Weighted cluster bounds for the spinless t–V model on the two-leg ladder at n = 1/2

Spinless fermions move on an infinite one-dimensional lattice with sites A and B in each cell. Each cell's bonds, with the far end's cell offset in brackets, are of two types:
  α (legs): A–A(1), B–B(1), with t = 1, V = 6
  β (rungs): A–B, with t = 0.7, V = 4.2
Each site has three bonds.

  H = Σ_bonds [−t T_ij + V q_i q_j],

with T_ij = c†_i c_j + h.c. and q_i = n_i − ½. There are n = 1/2 fermions per site, or 1 per cell, and e is the ground-state energy per site. How well do clusters of 2 to 14 sites bound e from below?

Bounds are rounded outwards (lower ones down, upper ones up). Unless stated otherwise, gaps and percentages come from the printed numbers.

Single bonds. First write H as a sum of two-site operators h.
  α, 2 per cell: h = −T_12 + 6 q_1 q_2. With N = 0 to 2 fermions the lowest levels are 1.5, −2.5 and 1.5.
  β, 1 per cell: h = −0.7 T_12 + 4.2 q_1 q_2. The levels are 1.05, −1.75 and 1.05.
The minima add, so e ≥ [2 × (−2.5) − 1.75]/2 = −3.3750.

Upper bounds come from trial states. Uncorrelated sites, filled at random, have energy 0. A Hartree–Fock state in a doubled cell (densities that differ by up to 0.96 on equivalent sites) gives e ≤ −2.140091. A matrix-product state of bond dimension 16 gives e ≤ −2.140586. A gap is the distance from a lower bound to −2.140586, relative to the energy 2.140586 gained over the uncorrelated sites.

Anderson's clusters. Averaging a ground state over the lattice's symmetries keeps its energy and gives equivalent terms equal means. All sites are equivalent. So if a cluster operator h has the same total coefficient, for each type of term, as one cell of H, then 2e = ⟨h⟩, which is at least the lowest level λ of h over all sectors of particle number. Particle–hole symmetry makes a chemical potential unnecessary. A cluster's means refer to the lowest state of h, or to a mixture if there are several. The table gives the lower bound on e when each total is shared equally, and when the shares are optimized. Sites are named by position, so B1 is site B of cell 1.
row | sites | shape | bonds | largest sector | equal weights | optimized | gap | seconds
(a) | A0 B0 A1 | path | 1α 1β | 3 | −2.654256 | −2.654256 | 24% | <0.1
(b) | A0 B0 A1 B1 | 4-ring | 2α 2β | 6 | −2.629436 | −2.629436 | 23% | <0.1
(c) | A0 A1 B1 A2 | star | 2α 1β | 6 | −2.243653 | −2.243653 | 4.8% | <0.1
(d) | A0 B0 A1 B1 A2 | 4-ring, one dangling site | 3α 2β | 10 | −2.273449 | −2.205301 | 3.0% | <0.1
(e) | A0 B0 A1 B1 A2 B2 | two 4-rings | 4α 3β | 20 | −2.240678 | −2.175306 | 1.6% | <0.1
(f) | A0 B0 A1 B1 A2 B2 A3 | two 4-rings, one dangling site | 5α 3β | 35 | −2.200760 | −2.154335 | 0.64% | 0.2
(g) | A0 B0 A1 B1 A2 B2 A3 B3 | three 4-rings | 6α 4β | 70 | −2.195025 | −2.148643 | 0.38% | 0.1
(h) | A0 B0 A1 B1 A2 B2 A3 B3 A4 | three 4-rings, one dangling site | 7α 4β | 126 | −2.182276 | −2.143847 | 0.15% | 0.3
(i) | A0 B0 A1 B1 A2 B2 A3 B3 A4 B4 | four 4-rings | 8α 5β | 252 | −2.178072 | −2.142581 | 0.093% | 0.2
(j) | A0 B0 A1 B1 A2 B2 A3 B3 A4 B4 A5 B5 | five 4-rings | 10α 6β | 924 | −2.168380 | −2.141039 | 0.021% | 0.8
(k) | A0 B0 A1 B1 A2 B2 A3 B3 A4 B4 A5 B5 A6 B6 | six 4-rings | 12α 7β | 3432 | −2.163730 | −2.140832 | 0.011% | 2
With equal weights (d) loses to some smaller cluster. Optimized, (f) with 7 sites beats every equal-weight row. At equal size, optimized (c) beats (b) despite having fewer bonds.

Number the sites as listed, from 1. Row (d) has bonds α 13 24 35, β 12 34. Its optimized weights round to
  h = −0.5 T_13 − 0.29 T_24 − 1.21 T_35 − 0.29 T_12 − 0.41 T_34 + 9.97 q_1 q_3 + 0.41 q_2 q_4 + 1.62 q_3 q_5 − 0.56 q_1 q_2 + 4.76 q_3 q_4.
With 0, 1, 2, … fermions the lowest levels are about 4.05, −4.412, −4.411, −4.411, −4.412, 4.05. The proved minimum gives e ≥ −4.411894/2 = −2.205947. A separate certificate, not shown, has less rounded coefficients, and its own minimum over all particle numbers gives −2.205301.

Row (e) has bonds α 13 24 35 46, β 12 34 56. Its optimized weights round to
  h = −2(T_13 + T_24 + T_35 + T_46)/4 − 0.26(T_12 + T_56)/2 − 0.44 T_34 + 12(q_1 q_3 + q_2 q_4 + q_3 q_5 + q_4 q_6)/4 − 3.73(q_1 q_2 + q_5 q_6)/2 + 7.93 q_3 q_4.
The levels are about 4.05, −3.43, −4.13, −4.351, −4.13, −3.43, 4.05. The proved minimum gives e ≥ −4.350613/2 ≥ −2.175307. A separate certificate with less rounded coefficients gives −2.175306.

Row (h) has bonds α 13 24 35 46 57 68 79, β 12 34 56 78. In its certificate, h is the sum over rows of the coefficient times the average of the operators.
operators | equal share | mean at equal shares (uncertified) | optimized coefficient, rounded
T_ij on α bonds, total −2:
  T_13 | 1/7 | 0.29 | −0.19
  T_24 | 1/7 | 0.29 | −0.18
  T_35 | 1/7 | 0.21 | −0.53
  T_46 | 1/7 | 0.19 | −0.25
  T_57 | 1/7 | 0.19 | −0.29
  T_68 | 1/7 | 0.30 | −0.29
  T_79 | 1/7 | 0.38 | −0.27
T_ij on β bonds, total −0.7:
  T_12 | 1/4 | 0.18 | −0.07
  T_34 | 1/4 | 0.08 | −0.23
  T_56 | 1/4 | 0.09 | −0.28
  T_78 | 1/4 | 0.12 | −0.12
q_i q_j on α bonds, total 12:
  q_1 q_3 | 1/7 | −0.24 | 1.16
  q_2 q_4 | 1/7 | −0.24 | 1.16
  q_3 q_5 | 1/7 | −0.23 | 2.79
  q_4 q_6 | 1/7 | −0.23 | 2.7
  q_5 q_7 | 1/7 | −0.22 | 4.77
  q_6 q_8 | 1/7 | −0.24 | −0.55
  q_7 q_9 | 1/7 | −0.24 | −0.03
q_i q_j on β bonds, total 4.2:
  q_1 q_2 | 1/4 | −0.23 | −1.04
  q_3 q_4 | 1/4 | −0.22 | 2.08
  q_5 q_6 | 1/4 | −0.22 | 2.47
  q_7 q_8 | 1/4 | −0.22 | 0.69
The levels are about 4.05, −1.16, −4.10, −4.244, −4.288, −4.288, −4.244, −4.10, −1.16, 4.05. The proved minimum gives e ≥ −4.287722/2 = −2.143861. A separate certificate with less rounded coefficients gives −2.143847. Equal weights let ⟨T_79⟩ exceed ⟨T_57⟩ by 0.19, and the optimum brings both to about 0.20.

Reweighting (h) gains 0.038429, or 92% of its gap at equal weights. By the unrounded bounds of separate runs, reweighting only q_i q_j gives 70% of that gain and only T_ij gives 27%.

The gap 0.003261 of (h) splits among the terms of H by the difference of their uncertified means:
term | coefficient per site | mean in the bound | in the best trial state | part of the gap
T_ij on α bonds | −1 | 0.20220 | 0.18877 | 0.0134
T_ij on β bonds | −0.35 | 0.10551 | 0.10581 | −0.0001
q_i q_j on α bonds | 6 | −0.23708 | −0.23795 | −0.0052
q_i q_j on β bonds | 2.1 | −0.22964 | −0.23193 | −0.0048

Result: −2.140832 ≤ e ≤ −2.140586, a gap of 0.011%. The lower bound comes from row (k), by a separate certificate that is not shown.